Casimir bounds for Ni₁₀ as a 10-site fragment of the triangular lattice

All 10 sites are Ni²⁺ (s = 1). H = Σ J Sᵢ·Sⱼ over 15 bonds (model values, cm⁻¹):
J = 10 on 1–2, 2–3, 2–4, 2–5, 3–5, 4–5, 4–6, 4–7, 5–7, 6–7, 6–8, 6–9, 7–9, 8–9, 9–10
Bound E₀, the lowest of its 59,049 energies, by splitting H into solvable pieces.

Bounds are rounded outwards (lower ones down, upper ones up). Gaps, the slack and its shares come from the printed numbers.

If H is a sum of pieces, E₀ is at least the sum of their lowest eigenvalues. S(A) sums the spins on the sites A, so S(A)² = Σ s(s+1) + 2Σ Sᵢ·Sⱼ. Two such spins of sizes a and b, coupled to c (written a ⊗ b → c), have S(A)·S(B) = [c(c+1) − a(a+1) − b(b+1)]/2. Images are under (1 10)(2 9)(3 8)(4 7)(5 6).

Minimizing each bond, E₀ ≥ −15×10×1×(1 + 1) = −300. That would need S₂·S(1,3,4,5) = −4×2 = −8, below its minimum −5.

A star is a site with some of its neighbours. A linear program shares the couplings among stars:
  10 S₂·S(1,3,4,5) ≥ −10×1×(4 + 1) = −50; likewise S₉·S(6,7,8,10)
  10 S₅·S(3,4,7) ≥ −10×1×(3 + 1) = −40; likewise S₆·S(4,7,8)
  10 S₄·S₇ ≥ −10×1×(1 + 1) = −20
So E₀ ≥ −2×50 − 2×40 − 20 = −200. No weights do better: ⟨Sᵢ·Sⱼ⟩ = −2 on 1–2, 3–5, 4–7, 6–8, 9–10; −1 on 2–3, 2–4, 2–5, 4–5, 4–6, 5–7, 6–7, 6–9, 7–9, 8–9 obeys all such inequalities at this energy. But it makes S(2,3,5)² = 6 + 2×(−2×1 − 2) = −2, below its minimum 0.

Adding triangles:
  10 S₂·S(1,4) ≥ −10×1×(2 + 1) = −30; likewise S₉·S(7,10)
  5 S(2,3,5)² ≥ 0; likewise S(6,8,9)²
  2.5 S(4,5,7)² ≥ 0; likewise S(4,6,7)²
  5 S₅·S(4,7) ≥ −5×1×(2 + 1) = −15; likewise S₆·S(4,7)
Pairs in several pieces get their full J: 2×5 = 10 on 4–5, 4–6, 4–7 (and pairs equivalent by symmetry). Subtract the squares' s(s+1) terms, 45×2 = 90. So E₀ ≥ −2×30 − 2×15 − 90 = −180. Bicliques such as S(2,5)·S(3,4) gain nothing.

S(A)², S(B)² and S(A)·S(B) commute, so mixed pieces are solvable too, bonded or not:
  10 S₂·S(1,3,4,5) + (5/3) S(1,3,4,5)² is least at 1 ⊗ 3 → 2: 10×(−4) + (5/3)×12 = −20 [2 images]
  −(10/3) S₁·S(3,4,5) + (5/6) S(3,4,5)² is least at 1 ⊗ 2 → 3: −(10/3)×2 + (5/6)×6 = −5/3 [2 images]
  5 S(4,7)·S(5,6) + (15/4) S(4,7)² is least at 2 ⊗ 2 → 0: 5×(−6) + (15/4)×6 = −15/2
  −(5/2) S₃·S(4,7) + (5/8) S(4,7)² is least at 1 ⊗ 2 → 3: −(5/2)×2 + (5/8)×6 = −5/4 [2 images]
  5 S₅·S(3,7) + (5/4) S(3,7)² is least at 1 ⊗ 2 → 1: 5×(−3) + (5/4)×6 = −15/2 [2 images]
  −(5/2) S₃·S₄ ≥ −(5/2)×1×1 = −5/2; likewise S₇·S₈
Pairs in several pieces get their full J: 10/3 − 10/3 = 0 on 1–3, 1–4, 1–5; 10/3 + 5/3 − 2×5/2 = 0 on 3–4; 5 + 10/3 + 5/3 = 10 on 3–5, 4–5; 5/2 − 5/2 = 0 on 3–7; 2×5 = 10 on 4–6; 15/2 + 2×5/4 = 10 on 4–7 (and pairs equivalent by symmetry). Subtract the squares' s(s+1) terms, (100/3)×2 = 200/3. So E₀ ≥ −2×20 − 2×5/3 − 15/2 − 2×5/4 − 2×15/2 − 2×5/2 − 200/3 = −140.

Any state's mean energy bounds E₀ from above. A collinear state with 2, 5, 6, 9 down frustrates 2–5, 4–7, 6–9 and gives −12×10 + 3×10 = −90. In a coupled state Sᵢ acts as gᵢS(A) (projection theorem), with g = 1 at first. Joining A to B adds the energy K times the product S(A)·S(B), where K = Σ J gᵢgⱼ over the bonds between them:
  Align S(1,3,4) to 3: g = 1/3.
  Align S(5,6) to 2: g = 1/2.
  Align S(7,8,10) to 3: g = 1/3.
  S(1,3,4) with S₂, 3 ⊗ 1 → 2: product (6 − 12 − 2)/2 = −4, K = 3×10×(1/3) = 10, energy −40; g scales by (12 − 4)/6 = 4/3 and −1/3.
  S(7,8,10) with S₉, 3 ⊗ 1 → 2: product (6 − 12 − 2)/2 = −4, K = 3×10×(1/3) = 10, energy −40; g scales by (12 − 4)/6 = 4/3 and −1/3.
  S(1,2,3,4) with S(7,8,9,10), 2 ⊗ 2 → 4: product (20 − 6 − 6)/2 = 4, K = 10×(4/9)×(4/9) = 160/81, energy 640/81; g scales by 1/2 and 1/2.
  S(1,2,3,4,7,8,9,10) with S(5,6), 4 ⊗ 2 → 2: product (6 − 20 − 6)/2 = −10, K = 2×10×(−1/6)×(1/2) + 6×10×(2/9)×(1/2) = 5, energy −50.
So E₀ ≤ −2×40 + 640/81 − 50 = −9890/81, with S = 2.

method | certified E₀ | relative gap to −130.72
15 bonds | ≥ −300.00 | 129%
+ 68 stars | ≥ −200.00 | 53%
+ 6 triangles | ≥ −180.00 | 38%
+ 5 bicliques | ≥ −180.00 | 38%
11 pieces as above | ≥ −140.00 | 7.1%
best mixed pieces found (1 s) | ≥ −139.71 | 6.9%
SDP, ⟨O†O⟩ ≥ 0 for O linear in the spins (25 moments, <0.1 s) | ≥ −186.59 | 43%
SDP, O quadratic (560 moments, 0.3 s) | ≥ −133.64 | 2.2%
collinear | ≤ −90.00 | 31%
coupled | ≤ −122.09 | 6.6%
matrix-product state (71 multiplets kept, S = 2, 0.8 s) | ≤ −130.72 | 0

Uncertified ⟨Sᵢ·Sⱼ⟩, averaged over images, in the matrix-product state (coupled state in brackets): −1.502 (−1.333) on 1–2, −1.075 (−1.333) on 2–3, −1.143 (−1.333) on 2–4, 0.481 (0.833) on 2–5, −1.282 (−1.111) on 3–5, −1.000 (−1.111) on 4–5, −1.307 (−1.111) on 4–6, 0.583 (0.790) on 4–7. The last split's slack, −130.72 + 140 = 9.28, divides among its pieces by how far their means in that state (from unrounded correlations) exceed their minima:
piece | mean | minimum | share with images
5 S(4,7)·S(5,6) + 3.75 S(4,7)² | −3.7 | −7.5 | 41%
5 S₅·S(3,7) + 1.25 S(3,7)² | −6.17 | −7.5 | 29%
−(10/3) S₁·S(3,4,5) + (5/6) S(3,4,5)² | −1.24 | −5/3 | 9%
−2.5 S₃·S(4,7) + 0.625 S(4,7)² | −0.83 | −1.25 | 9%
10 S₂·S(1,3,4,5) + (5/3) S(1,3,4,5)² | −19.67 | −20 | 7%
−2.5 S₃·S₄ | −2.28 | −2.5 | 5%